Two-sided bounds on the three lowest ¹S levels of the two-electron ion with Z = 1.25

Two electrons move in continuous space around a fixed nucleus of charge 1.25. In atomic units,
H = p₁²/2 + p₂²/2 − 1.25/r₁ − 1.25/r₂ + 1/r₁₂.
The ¹S sector has L = 0, even parity and symmetry in the positions of 1 and 2. Its continuum starts at E∞ = −0.78125, the 1s energy of the one-electron ion. Enclose its lowest levels E₁ ≤ E₂ ≤ E₃, relative to the binding energies Bₖ = E∞ − Eₖ.

Bounds and the final ranges are rounded outwards (lower ends down, upper ends up). Gaps, shortfalls and percentages come from the printed numbers, unless stated otherwise.

Dropping the repulsion. Removing the positive term 1/r₁₂ lowers every level and leaves the hydrogenic energies −0.78125/n₁² − 0.78125/n₂², of which those with both particles above 1s lie in the continuum. So E₁ ≥ −1.562500 (1s²), E₂ ≥ −0.976563 (1s2s), E₃ ≥ −0.868056 (1s3s) and E₄ ≥ −0.830079 (1s4s). These products are symmetrized. The radial functions begin 1s ∝ exp(−1.25r), 2s ∝ (1 − 0.625r) exp(−0.625r), 3s ∝ (1 − (5/6)r + 0.116r²) exp(−(5/12)r) and 4s ∝ (1 − 0.9375r + 0.195r² − 0.0102r³) exp(−0.3125r).

Bazley's projection. Part of the repulsion can be put back: summed over the lowest j of these states, Cauchy–Schwarz gives 1/r₁₂ ≥ Σ |m⟩(D⁻¹)ₘₙ⟨n| with Dₘₙ = ⟨m|r₁₂|n⟩. For 1s², 1s2s, 1s3s and 1s4s,
D ≈ [1.75, −0.510, −0.215, −0.128; −0.510, 4.94, −1.46, −0.615; −0.215, −1.46, 10.9, −3.02; −0.128, −0.615, −3.02, 19.2],
D⁻¹ ≈ [0.595, 0.0698, 0.0238, 0.00995; 0.0698, 0.221, 0.0346, 0.0130; 0.0238, 0.0346, 0.102, 0.0173; 0.00995, 0.0130, 0.0173, 0.0553],
whose diagonal keeps 76%, 76%, 77% and 74% of their mean repulsions 0.781, 0.290, 0.132 and 0.0750. Adding such a matrix, unrounded, to the j energies and diagonalizing gives the bounds below, for some of the j tried. States left out keep their energies, and are named in brackets where they set a bound.
j | up to | E₁ ≥ | E₂ ≥ | E₃ ≥ | E₄ ≥
1 | 1s² | −0.991072 | −0.976563 (1s2s) | −0.868056 (1s3s) | −0.830079 (1s4s)
2 | 1s2s | −0.990001 | −0.868056 (1s3s) | −0.830079 (1s4s) | −0.812500 (1s5s)
3 | 1s3s | −0.989204 | −0.830079 (1s4s) | −0.812500 (1s5s) | −0.802952 (1s6s)
4 | 1s4s | −0.988865 | −0.812500 (1s5s) | −0.802952 (1s6s) | −0.797194 (1s7s)
5 | 1s5s | −0.988691 | −0.802952 (1s6s) | −0.797194 (1s7s) | −0.795120
12 | 1s12s | −0.988404 | −0.795120 | −0.786205 | −0.785873 (1s13s)
13 | 1s13s | −0.988394 | −0.795120 | −0.786205 | −0.785236 (1s14s)
15 | 1s15s | −0.988380 | −0.795120 | −0.786205 | −0.784302 (1s16s)
16 | 1s16s | −0.988374 | −0.795120 | −0.786205 | −0.783954 (1s17s)
17 | 1s17s | −0.988370 | −0.795120 | −0.786205 | −0.783781
19 | 1s19s | −0.988363 | −0.795120 | −0.786205 | −0.783781

Temple and Lehmann. Take the bound on E₄, rounded down, as ρ = −0.78379. No level lies between E₃ and ρ, so (H − E₃)(H + 0.78379) ≥ 0. Any ψ with ⟨H⟩ < −0.78379 and variance σ² then gives E₃ ≥ ⟨H⟩ − σ²/(−0.78379 − ⟨H⟩). Temple's bound uses the third Rayleigh–Ritz function, and Lehmann's the function that maximizes the right-hand side, among
ψ = P(Ω) exp(−1.25r₁ − 0.074r₂) + P(Ω − 2) exp(−1.4r₁ − 1.4r₂) + (1 ↔ 2),
where each P(n) is any polynomial of degree n in r₁, r₂, r₁₂ (absent for n < 0). For φ = exp(−1.25r₁ − 0.074r₂), with θᵢ the angle at particle i,
Hφ/φ ≈ −0.783988 − 1.176/r₂ + 1/r₁₂,
[H, r₁₂]φ/φ ≈ −2/r₁₂ + 1.25 cos θ₁ + 0.074 cos θ₂,
so a factor 1 + 0.5r₁₂ cancels φ's pole at r₁₂ = 0. The table gives the Ritz upper bound, that function's variance, the two lower bounds, and the gap from Lehmann to Ritz.
Ω | terms | Ritz | σ² | Temple | Lehmann | gap/B₃ | seconds
1 | 4 | −0.0105 | 0.232 | – | – | – | 0.01
2 | 11 | −0.78509 | 2.88e-4 | −1.01 | −0.7882 | 0.67 | 0.03
3 | 23 | −0.78561 | 1.85e-4 | −0.89 | −0.78629 | 0.15 | 0.06
4 | 42 | −0.78580 | 8.68e-5 | −0.829 | −0.78622 | 0.091 | 0.2
5 | 69 | −0.78585 | 2.91e-5 | −0.800 | −0.78611 | 0.056 | 0.4
7 | 154 | −0.785866 | 2.00e-6 | −0.78683 | −0.785922 | 0.012 | 2
9 | 290 | −0.7858665 | 1.335e-7 | −0.785931 | −0.7858760 | 0.0021 | 8
Up to Ω = 1 the Ritz value exceeds −0.78379, so no lower bound is given. At Ω = 3, by the unrounded values, Lehmann gives up about 0.0011 in ⟨H⟩ to cut σ² from 1.85e-4 to 1.32e-6. Interval arithmetic certifies −0.7858760 ≤ E₃ ≤ −0.7858665, and the upper bound gives the scale B₃ ≈ 0.004617.

A certificate of 10 terms:
ψ = (r₂² − 0.42r₁r₂ + 0.419r₁r₁₂ − 0.0207r₂³ − 0.00281r₂³r₁₂ + 0.000563r₁r₂²r₁₂ + 0.00276r₂²r₁₂² − 0.000563r₁r₂r₁₂² − 0.000907r₂r₁₂³) exp(−1.25r₁ − 0.074r₂) + (−6.73r₂r₁₂) exp(−1.4r₁ − 1.4r₂) + (1 ↔ 2)
has ⟨H⟩ ≈ −0.784436 and σ² ≈ 1.23e-6. Subtracting 1.23e-6/0.000646 gives E₃ ≥ −0.78635, which is 0.10 B₃ short of the upper bound. Refitting without each term in turn, with unrounded coefficients, multiplies the shortfall by 1.3, 1.1, 1.1, 1.0, 1.3, 1.1, 1.2, 1.1, 1.2, 1.0. With so few terms the bound is still weaker than Bazley's −0.786205.

Lehmann's bound on E₃ at Ω = 5, with other proved values of ρ, each rounded down, and its shortfall from the upper bound −0.7858665:
level that ρ bounds, and how | ρ | E₃ ≥ | shortfall/B₃
E₄, Bazley, j = 13 | −0.785236 | −0.78761 | 0.38
E₄, as above | −0.78379 | −0.78611 | 0.053

Level 2. The lower bound on E₃, rounded down, now serves as ρ = −0.78588, with
ψ = P(Ω) exp(−1.25r₁ − 0.32r₂) + P(Ω − 2) exp(−1.4r₁ − 1.4r₂) + (1 ↔ 2). Its first term has Hφ/φ ≈ −0.83245 − 0.93/r₂ + 1/r₁₂.
Ω | terms | Ritz | σ² | Temple | Lehmann | gap/B₂ | seconds
1 | 4 | −0.781 | 0.0192 | – | – | – | 0.02
2 | 11 | −0.7917 | 0.00132 | −1.02 | −0.848 | 4.6 | 0.04
3 | 23 | −0.7932 | 3.67e-4 | −0.844 | −0.8020 | 0.71 | 0.1
4 | 42 | −0.79350 | 4.89e-5 | −0.8000 | −0.79438 | 0.071 | 0.2
5 | 69 | −0.79355 | 1.10e-5 | −0.7950 | −0.79371 | 0.013 | 0.5
7 | 154 | −0.7935573 | 4.44e-7 | −0.793616 | −0.793576 | 0.0015 | 2
9 | 290 | −0.79355748 | 7.52e-8 | −0.7935673 | −0.7935620 | 3.7e-4 | 8
Up to Ω = 1 the Ritz value exceeds −0.78588, so no lower bound is given. So −0.7935620 ≤ E₂ ≤ −0.79355748, and the upper bound gives the scale B₂ ≈ 0.01231.

A certificate of 9 terms:
ψ = (r₂ − 0.31r₂² − 0.039r₂r₁₂ − 0.0016r₂⁴) exp(−1.25r₁ − 0.32r₂) + (5.1 + 1.8r₁₂ − 0.49r₁r₂ + 2.1r₂r₁₂ − 0.37r₁₂²) exp(−1.4r₁ − 1.4r₂) + (1 ↔ 2)
has ⟨H⟩ ≈ −0.79303 and σ² ≈ 7.17e-5. Subtracting 7.17e-5/0.00715 gives E₂ ≥ −0.8031, which is 0.78 B₂ short of the upper bound. Refitted without each term in turn, the shortfall grows by factors of 1.8, 1.7, 1.6, 2.0, 2.2, 1.6, 1.1, 1.6, 1.2. With so few terms the bound is still weaker than Bazley's −0.795120.

Uncertified moments of three trial functions for E₂, where a cusp is the mean logarithmic slope of ψ at contact:
function | Ritz, Ω = 2 | Lehmann, Ω = 2 | Ritz, Ω = 9
⟨r₁⟩ = ⟨r₂⟩ | 6.666 | 6.686 | 8.341
⟨r₁₂⟩ | 12.22 | 12.25 | 15.55
⟨1/r₁₂⟩ | 0.09920 | 0.09263 | 0.08164
cusp in r₁ (Kato's value: −1.25) | −1.255 | −1.251 | −1.250
cusp in r₁₂ (Kato's value: 0.5) | 0.174 | 0.301 | 0.495

Level 1. The lower bound on E₂, rounded down, now serves as ρ = −0.794, with
ψ = P(Ω) exp(−1.25r₁ − 0.85r₂) + P(Ω − 2) exp(−2.8r₁ − 2.8r₂) + (1 ↔ 2). Its first term has Hφ/φ ≈ −1.1425 − 0.4/r₂ + 1/r₁₂.
Ω | terms | Ritz | σ² | Temple | Lehmann | gap/B₁ | seconds
0 | 1 | −0.879 | 0.239 | −3.7 | −3.7 | 19 | 0.01
1 | 4 | −0.932 | 0.00866 | −0.995 | −0.978 | 0.30 | 0.01
2 | 11 | −0.9333 | 0.00270 | −0.953 | −0.9415 | 0.054 | 0.03
3 | 23 | −0.9335 | 4.80e-4 | −0.9370 | −0.9355 | 0.013 | 0.08
5 | 69 | −0.9335749 | 1.21e-5 | −0.933662 | −0.933615 | 2.6e-4 | 0.6
7 | 154 | −0.933575269 | 3.54e-7 | −0.9335779 | −0.9335766 | 8.7e-6 | 2
9 | 290 | −0.933575272 | 5.82e-8 | −0.93357569 | −0.93357547 | 1.3e-6 | 8
So −0.93357547 ≤ E₁ ≤ −0.933575272, and the upper bound gives the scale B₁ ≈ 0.1523.

A certificate of 8 terms:
ψ = (1 + 0.28r₂ − 0.45r₁ + 0.37r₁₂ + 0.067r₁r₁₂ − 0.05r₁₂² + 0.012r₂³ + 0.0054r₂r₁₂²) exp(−1.25r₁ − 0.85r₂) + (1 ↔ 2)
has ⟨H⟩ ≈ −0.93220 and σ² ≈ 0.00156. Subtracting 0.00156/0.1382 gives E₁ ≥ −0.9435, which is 0.065 B₁ short of the upper bound. Refitted without each term in turn, the shortfall grows by factors of 28, 1.9, 5.5, 14, 2.3, 2.0, 1.2, 1.1.

What mattered for E₁. With the space at Ω = 5 restricted in one way at a time, the unrounded bounds lie this far from the unrounded Ritz value at Ω = 9, in units of B₁:
restriction | terms | Ritz above | Lehmann below
full space | 69 | 1.9e-6 | 2.6e-4
without exp(−2.8r₁ − 2.8r₂) | 56 | 2.4e-5 | 0.0031
no r₁₂ in P | 27 | 0.12 | 1.9
even powers of r₁₂ in P | 42 | 0.011 | 0.75
P linear in r₁₂ | 46 | 4.4e-4 | 0.038
P quadratic in r₁₂ | 58 | 1.1e-5 | 0.0018
exact cusps for each exponential | 44 | 2.3e-5 | 0.0010

Bazley's slack. At j = 19, with an eigenvector of about 0.957 1s² − 0.28 1s2s − 0.063 1s3s − 0.030 1s4s + …, the bound E₁ ≥ −0.988363 falls short of the best upper bound by 0.36 B₁. By the unrounded bounds, adding the single state 2s² recovers 0.098% of the shortfall, 2p² 2.6%, 2s3s 0.030%, 2p3p 0.57%, 3s² 0.0027% and 3p² 0.043%. These gains needn't add, and these states together recover 4.4%.

What follows. Far out, the outer electron feels −0.25/r, so B = 0.03125/ν² defines an effective quantum number ν. One unit of energy is about 27.211 eV, and the approximate values come from the lower ends. The last 3 columns show how far each lower bound falls short of the best upper one, divided by that level's scale.
k | Bₖ | ≈ Bₖ in eV | ν | no repulsion | Bazley | Lehmann
1 | 0.152325272 to 0.152325470 | 4.14 | 0.452 to 0.453 | 4.1 | 0.36 | 1.3e-6
2 | 0.01230748 to 0.01231200 | 0.335 | 1.593 to 1.594 | 15 | 0.13 | 3.7e-4
3 | 0.0046165 to 0.0046260 | 0.126 | 2.599 to 2.602 | 18 | 0.073 | 0.0021